Bounds on the pair-binding energy of an 11-site piece of the triangular lattice in the attractive Hubbard model

The sites, with one orbital each, lie on a triangular grid:

 1   2   3   4
   5       6   7
     8   9
      10  11

The 16 nearest-neighbour bonds are 1–2–3–4, 6–7, 8–9–10–11, 1–5, 2–5, 3–6, 4–6, 4–7, 5–8, 6–9, 8–10 and 9–11. The Hamiltonian is H = −t Σ hᵢⱼ + U Σ nᵢ↑nᵢ↓, where hᵢⱼ = Σσ (c†ᵢσ cⱼσ + h.c.) hops along a bond. Here t = 1 and U = −6, so energies are in units of t.

E(N) is the lowest energy of this finite lattice model with N electrons and any spin. We bound Δ = E(10) + E(8) − 2E(9).

Bounds are rounded outwards (lower ones down, upper ones up). Differences and percentages come from the printed numbers.

The one-electron levels are −3.0684, −2.3717, −2.1027, −0.3728, 0, 0.4504, 1 (twice), 1.5365, 1.7207 and 2.2080, so nine free electrons leave an open shell, with one in the orbital at 0. Site by site, the frontier orbital is (0.45, 0, −0.45, 0, 0, 0, 0.45, −0.45, 0, 0, 0.45) at 0.

energy | N = 8 | N = 9 | N = 10 | second difference
free electrons | −15.8312 | −15.8312 | −15.8312 | 0.0000
least interaction energy | −24 | −24 | −30 | −6
best determinant found (upper bounds) | −28.443 | −29.908 | −34.434 | −3.061
Lanczos vector (upper bounds) | −30.191 | −31.825 | −36.167 | −2.708

The Lanczos vectors have spins 0, 1/2 and 0. To prove Δ < 0, a lower bound on E(9) must exceed the mean of its neighbours' upper bounds, −33.179. For each N we minimize ⟨H⟩ over moments for which ⟨A†B⟩ is a positive semidefinite matrix and ⟨A†(Σnᵢ − N)⟩ = 0, averaging over the symmetry (2↔5, 3↔8, 4↔10, 6↔9, 7↔11), and verify the dual solution in interval arithmetic. For N = 9 every multiplet has a member with total Sᶻ = ½, so that is fixed too. Rung 0 draws A and B from 1, cᵢσ, nᵢ, nᵢ↑nᵢ↓, cᵢ↑cᵢ↓ and the spins Sᵢ, and each later rung adds a family, all together with adjoints, spin-rotated images and i ↔ j.

rung | added | most moments | seconds | E(8) ≥ | E(9) ≥ | E(10) ≥ | Δ ≥ | Δ ≤
0 | – | 393 | 0.4 | −39.832 | −39.832 | −45.832 | −22.014 | 13.306
1 | nᵢ↓cᵢ↑ on the 11 sites | 563 | 0.4 | −31.376 | −33.688 | −37.589 | −5.315 | 1.018
2 | c†ⱼ↓cᵢ↑cᵢ↓ on the 16 bonds | 1568 | 4.4 | −31.181 | −33.210 | −37.324 | −4.855 | 0.062
3 | nᵢcⱼ↑ on the 16 bonds | 3241 | 19 | −30.558 | −32.611 | −36.530 | −3.438 | −1.136

Rung 3 is the first to prove Δ < 0, so no chemical potential makes N = 9 the ground state. Moving one electron between two separate copies that hold 9 each lowers their total energy by 1.136 to 3.438. The last brackets on the three energies are 0.367, 0.786 and 0.363 wide, which makes that on Δ 2.302 wide, or 85% of the trial states' |Δ|.

Rung 2 gives these bounds when it is told less about the sector. With only the mean number fixed, it admits an equal mixture of 8 and 10 electrons, so no list of operators could prove Δ < 0.

rung 2 with | E(8) ≥ | E(9) ≥ | E(10) ≥ | Δ ≥ | Δ ≤
no condition on Sᶻ | −31.181 | −34.334 | −37.324 | −4.855 | 2.310
only ⟨Σnᵢ⟩ = N | −31.183 | −34.336 | −37.324 | −4.857 | 2.314

These are some of the last rung's uncertified moments, with the symmetry-averaged trial states' in brackets.

moment | N = 8 | N = 9 | N = 10
⟨n₁⟩ | 0.530 (0.549) | 0.667 (0.559) | 0.841 (0.880)
⟨n₂⟩ | 0.859 (0.851) | 0.880 (0.859) | 0.854 (0.744)
⟨n₃⟩ | 0.860 (0.855) | 1.055 (1.156) | 1.211 (1.362)
⟨n₄⟩ | 0.581 (0.596) | 0.571 (0.513) | 0.594 (0.543)
⟨n₆⟩ | 0.712 (0.711) | 0.712 (0.624) | 0.737 (0.660)
⟨n₇⟩ | 0.723 (0.713) | 0.949 (1.069) | 1.183 (1.251)
Σ⟨nᵢ↑nᵢ↓⟩ | 3.151 (3.152) | 3.404 (3.314) | 4.184 (4.181)

Around other electron numbers, rung 2 gives:

N | E(N) ≥ | E(N) ≤ | Δ ≥ | trial Δ | Δ ≤
5 | −19.986 | −18.912 | – | – | –
6 | −24.449 | −24.017 | 1.135 | 3.316 | 4.180
7 | −26.913 | −25.806 | −4.018 | −2.596 | −0.382
8 | −31.181 | −30.191 | 0.259 | 2.751 | 4.731
9 | −33.210 | −31.825 | −4.855 | −2.708 | 0.062
10 | −37.324 | −36.167 | 0.105 | 2.978 | 5.292
11 | −39.019 | −37.531 | −5.070 | −2.768 | 0.208
12 | −42.808 | −41.663 | −0.123 | 3.020 | 5.310
13 | −44.430 | −42.775 | – | – | –